Is there a gap in a qubit chain with the move 0101 ↔ 1100?

Each site of an infinite chain has the states |0⟩, |1⟩, and H = Σhᵢ, where hᵢ acts on 4 consecutive sites as P₁ + P₂, with orthogonal projectors on
P₁: 2|0101⟩ − |1100⟩
P₂: the span of |1011⟩, |1110⟩
Bound Δ, the infimum of the positive spectrum over all finite defects and domain walls between zero-energy states.

All bounds are rounded outwards (lower ones down, upper ones up). The percentage width comes from the printed bounds.

The moves conserve the count N(1). Up to period 3, the repeating patterns on which no term acts are 0, 1 and 001.

Upper bounds. H maps a finite defect in such patterns only to other shapes and positions of it, and any positive level among these is at least Δ (z is the Bloch phase per step, tried at ±1). A search of thousands of defects for low levels gave these examples:
- …010010 1 100100… only hops, in steps of 3. On it 5H = 10 − 2z − 2z⁻¹. At z = 1 this is 6/5.
- …000 10 111… and …000 1100 111… form a closed class, which stays in place. On it 5H = [[9,−2], [−2,1]]. Here the lowest level is (5 − 2√5)/5 ≤ 0.1056.
- …000 111 000…, …000 10101 000… and …000 110001 000… form a closed class, which stays in place. On it 5H = [[6,−2,0], [−2,8,−2], [0,−2,1]]. Here the lowest level is (5 − √21)/5 ≤ 0.0834849.

On 5 sites, h₁+h₂ splits the strings on which it acts into connected classes:
00101 01100 (and 1 more with this spectrum): [[4,−2], [−2,1]]/5, eigenvalues 0, 1
01011 11001: [[9,−2], [−2,1]]/5, characteristic polynomial 5x² − 10x + 1, eigenvalues (5 − 2√5)/5, (5 + 2√5)/5
01110 (and 5 more with this spectrum): 1
10101 11100: [[4,−2], [−2,6]]/5, characteristic polynomial 5x² − 10x + 4, eigenvalues (5 − √5)/5, (5 + √5)/5

On 7 sites, h₁+h₂+h₃+h₄ has these lowest classes:
0001011 0011001 (and 3 more with this spectrum): [[9,−2], [−2,1]]/5, characteristic polynomial 5x² − 10x + 1, eigenvalues (5 − 2√5)/5, (5 + 2√5)/5
0010101 0011100 0110001 (and 1 more with this spectrum): [[8,−2,−2], [−2,6,0], [−2,0,1]]/5, characteristic polynomial (x − 1)(25x² − 50x + 4), eigenvalues (5 − √21)/5, 1, (5 + √21)/5
0100101 0101100 1100100: [[4,−2,0], [−2,10,−2], [0,−2,1]]/5, characteristic polynomial 25x³ − 75x² + 46x − 4, eigenvalues 0.104, 0.701, 2.19
0101011 0111001 1100011: [[13,−2,−2], [−2,6,0], [−2,0,1]]/5, characteristic polynomial 25x³ − 100x² + 89x − 10, eigenvalues 0.131, 1.10, 2.76
0101101 1100101 1101100: [[9,−2,0], [−2,5,−2], [0,−2,6]]/5, eigenvalues 3/5, 7/5, 2
0101110 1100110: [[14,−2], [−2,1]]/5, characteristic polynomial 5x² − 15x + 2, eigenvalues (15 − √185)/10, (15 + √185)/10
0110101 0111100 (and 3 more with this spectrum): [[4,−2], [−2,6]]/5, characteristic polynomial 5x² − 10x + 4, eigenvalues (5 − √5)/5, (5 + √5)/5
1010101 1011100 1110001: [[8,−2,−2], [−2,11,0], [−2,0,6]]/5, characteristic polynomial 25x³ − 125x² + 194x − 92, eigenvalues 0.915, 1.66, 2.43

Lower bounds. Let εₘ be the least nonzero level of m consecutive terms with open ends. Terms more than 3 apart commute, so their products are ≥ 0, and ‖h‖ ≤ 1. Squaring the block and adding its translates, as Knabe did, then gives Δ ≥ (mεₘ − 3²)/(m − 3), which no length below makes positive. More flexibly, a semidefinite program makes Σᵢⱼhᵢhⱼ/(m − |i − j|) − γΣhᵢ/m + Y⊗1 − 1⊗Y ≥ 0 on the block, where Y acts on the excited states of m − 1 terms, within each class of strings that they connect. Over all translates Y cancels and only distant products are missing, so H² ≥ γH and Δ ≥ γ.
m | largest matrix | εₘ ≥ | in the class of | unknowns in Y | γ | seconds
4 | 3 | 0.0834 | 0010101 | 43 | fails (≈ −0.43) | 0.05
5 | 5 | 0.0834 | 00010101 | 110 | none | 0.1
6 | 5 | 0.0834 | 000010101 | 266 | none | 0.3
7 | 8 | 0.0834 | 0000010101 | 627 | none | 0.6
8 | 8 | 0.0834 | 00000010101 | 1449 | 0.0834848 | 8
9 | 13 | 0.0834 | 000000010101 | – | not run | 0.8

What mattered at m = 8. Each version of that inequality is limited by a worst block state (uncertified), whose products at distance 0, 1, … add up to about the best γ, in units of its energy. With Y = 0 it has 6, 6, 8, 28, 23, 9, 13, 7% of its energy on successive terms (averaged over degenerate states), whereas Y forces equal shares.
version | % of its energy in the leading parts of h | products by distance | γ
Y = 0 | P₁: 74, P₂: 26 | 1.000, 0.300, −0.602, −1.082, ≈0, ≈0, ≈0, ≈0 | none
no products beyond distance 3 | P₁: 75, P₂: 25 | 1.000, 0.250, −0.550, −0.700 | none
full | P₁: 88, P₂: 12 | 1.0000, −0.2182, −0.6983, ≈0, ≈0, ≈0, ≈0, ≈0 | 0.0834848

So 0.0834848 ≤ Δ ≤ 0.0834849, a width of under 0.001% of the upper bound.